Weighted cluster bounds for the extended Hubbard model on the decorated honeycomb lattice at n = 1

Spin-½ electrons move on an infinite two-dimensional lattice with sites A, B, C, D and E in each cell. Each cell's bonds, with the far end's cell offset in brackets, are A–C, B–C, B–D, B–E, D–A(1,0), E–A(0,1). Coordination numbers are 3 for A and B, and 2 for C, D and E.

  H = Σ_bonds [−t T_ij + V q_i q_j] + Σ_sites (U/2) q_i²,

with T_ij = Σ_σ (c†_iσ c_jσ + h.c.) and q_i = n_i − 1. Here t = 1, V = 0.5 and U = 6. There is n = 1 electron per site, and e is the ground-state energy per site. How well do clusters of 2 to 8 sites bound e from below?

Bounds are rounded outwards (lower ones down, upper ones up), and levels are rounded down unless marked “about”. Unless stated otherwise, gaps and percentages come from the printed numbers.

Single bonds. Sharing each site's terms equally among its bonds writes H as a sum of two-site operators h.
  6 per cell (1 = A, 2 = C): h = −T_12 + 0.5 q_1 q_2 + q_1² + 1.5 q_2². Its covalent and even ionic singlets form [[0, −2], [−2, 2]]. With N = 0 to 4 electrons the lowest levels are 3, 1.25 − 0.25√17 ≥ 0.2192, 1 − √5 ≥ −1.2361, 1.25 − 0.25√17 ≥ 0.2192 and 3.
The minima add, so e ≥ 6 × (−1.2361)/5 ≥ −1.4834.

Upper bounds come from trial states. Uncorrelated sites, filled at random so as to minimize just the on-site terms, have energy 0. A Hartree–Fock state (local spins up to 0.44, a net spin of 0.10 per site) gives e ≤ −0.4137. Separate strips holding 17/18 of the bonds, in matrix-product states of bond dimension 120, give e ≤ −0.4691. A gap is the distance from a lower bound to −0.4691, relative to the energy 0.4691 gained over the uncorrelated sites.

Anderson's clusters. Averaging a ground state over the lattice's symmetries keeps its energy and gives equivalent terms equal means. The equivalent sites are A ~ B and C ~ D ~ E. So if a cluster operator h has the same total coefficient, for each type of term, as one cell of H, then 5e = ⟨h⟩, which is at least the lowest level λ of h over all sectors of particle number and Sᶻ. Particle–hole symmetry makes a chemical potential unnecessary. A cluster's means refer to the lowest state of h, or to a mixture if there are several. The table gives the lower bound on e when each total is shared equally, and when the shares are optimized. Sites are named by position, so B10 is site B of cell (1,0).
row | sites | shape | bonds | largest sector | equal weights | optimized | gap | seconds
(a) | B00 C00 D00 | path | 2 | 9 | −0.8913 | −0.8913 | 90% | <0.1
(b) | A00 B00 C00 | path | 2 | 9 | −0.8364 | −0.8364 | 78% | <0.1
(c) | B00 C00 D00 E00 | star | 3 | 36 | −0.6658 | −0.6658 | 42% | <0.1
(d) | A00 B00 C00 D00 E00 | tree | 4 | 100 | −0.7614 | −0.5871 | 25% | 0.1
(e) | A00 B00 C00 D00 E00 A01 | tree | 5 | 400 | −0.7760 | −0.5629 | 20% | 0.3
(f) | B01 C01 D01 E01 E10 A11 C11 | tree | 6 | 1225 | −0.6205 | −0.5521 | 18% | 0.6
(g) | A00 B00 C00 D00 E00 A01 A10 | tree | 6 | 1225 | −0.7175 | −0.5432 | 16% | 0.8
(h) | B00 C00 D00 E00 A01 C01 A10 C10 | tree | 7 | 4900 | −0.6908 | −0.5547 | 18% | 10
(i) | A01 B01 C01 D01 E01 E10 A11 C11 | tree | 7 | 4900 | −0.6773 | −0.5396 | 15% | 12
With equal weights (d), (e), (g), (h) and (i) each lose to some smaller cluster. Optimized, (d) with 5 sites beats every equal-weight row.

Number the sites as listed, from 1. Row (d) has bonds 13 23 24 25. Its optimized weights round to
  h = −0.44 T_13 − 2.31 T_23 − 3.25(T_24 + T_25)/2 − 0.08 q_1² + 6.08 q_2² + 7.01 q_3² + 1.99(q_4² + q_5²)/2 + 3.35 q_1 q_3 + 1.25 q_2 q_3 − 1.6(q_2 q_4 + q_2 q_5)/2.
With 0, 1, 2, … electrons the lowest levels are about 18.00, 5.52, −0.73, −2.17, −2.936, −2.935, −2.936, −2.17, −0.73, 5.52, 18.00. The proved minimum gives e ≥ −2.9360/5 = −0.5872. A separate certificate, not shown, has less rounded coefficients, and its own minimum over all particle numbers gives −0.5871.

Row (e) has bonds 13 23 24 25 56. Its optimized weights round to
  h = −0.56(T_13 + T_56)/2 − 3.91(T_23 + T_25)/2 − 1.53 T_24 − 0.08(q_1² + q_6²)/2 + 6.08 q_2² + 8.15(q_3² + q_5²)/2 + 0.85 q_4² + 3.7(q_1 q_3 + q_5 q_6)/2 + 0.22(q_2 q_3 + q_2 q_5)/2 − 0.92 q_2 q_4.
The levels are about 18.00, 9.38, 2.50, −1.79, −2.75, −2.814, −2.814, −2.814, −2.75, −1.79, 2.50, 9.38, 18.00. The proved minimum gives e ≥ −2.8145/5 = −0.5629.

Row (g) has bonds 13 23 24 25 47 56. In its certificate, h is the sum over rows of the coefficient times the average of the operators.
operators | equal share | mean at equal shares (uncertified) | optimized coefficient, rounded
T_ij, total −6:
  T_13, T_47, T_56 | 1/2 | 1.25 | −0.87
  T_23, T_24, T_25 | 1/2 | 0.78 | −5.13
q_i² on A and B, total 6:
  q_1², q_6², q_7² | 3/4 | 0.15 | 0.06
  q_2² | 1/4 | 0.23 | 5.94
q_i q_j, total 3:
  q_1 q_3, q_4 q_7, q_5 q_6 | 1/2 | −0.12 | 3.12
  q_2 q_3, q_2 q_4, q_2 q_5 | 1/2 | −0.07 | −0.12
The terms that leave no choice add 9(q_3² + q_4² + q_5²)/3.
The levels are about 18.00, 9.99, 4.30, 0.70, −2.40, −2.55, −2.710, −2.716, −2.710, −2.55, −2.40, 0.70, 4.30, 9.99, 18.00. The proved minimum gives e ≥ −2.7159/5 ≥ −0.5432. Equal weights let ⟨T_13⟩ exceed ⟨T_23⟩ by 0.47, and the optimum brings both to about 0.83.

Reweighting (g) gains 0.1743, or 70% of its gap at equal weights. By the unrounded bounds of separate runs, reweighting only T_ij gives 22% of that gain, only q_i q_j gives 9% and only q_i² gives 6%. Reweighting all but T_ij gives 71%, all but q_i q_j gives over 99% and all but q_i² gives 30%.

The gap 0.0741 of (g) splits among the terms of H by the difference of their uncertified means:
term | coefficient per site | mean in the bound | in the best trial state | part of the gap
T_ij | −1.2 | 0.8328 | 0.6979 | 0.162
q_i² on A and B | 1.2 | 0.1956 | 0.1607 | −0.042
q_i² on C, D and E | 1.8 | 0.1435 | 0.1142 | −0.053
q_i q_j | 0.6 | −0.0614 | −0.0500 | 0.007

Result: −0.5396 ≤ e ≤ −0.4691, a gap of 15%. The lower bound comes from row (i), by a separate certificate that is not shown. The best mean-field energy found, −0.4137, is too high by 0.0554 to 0.1259.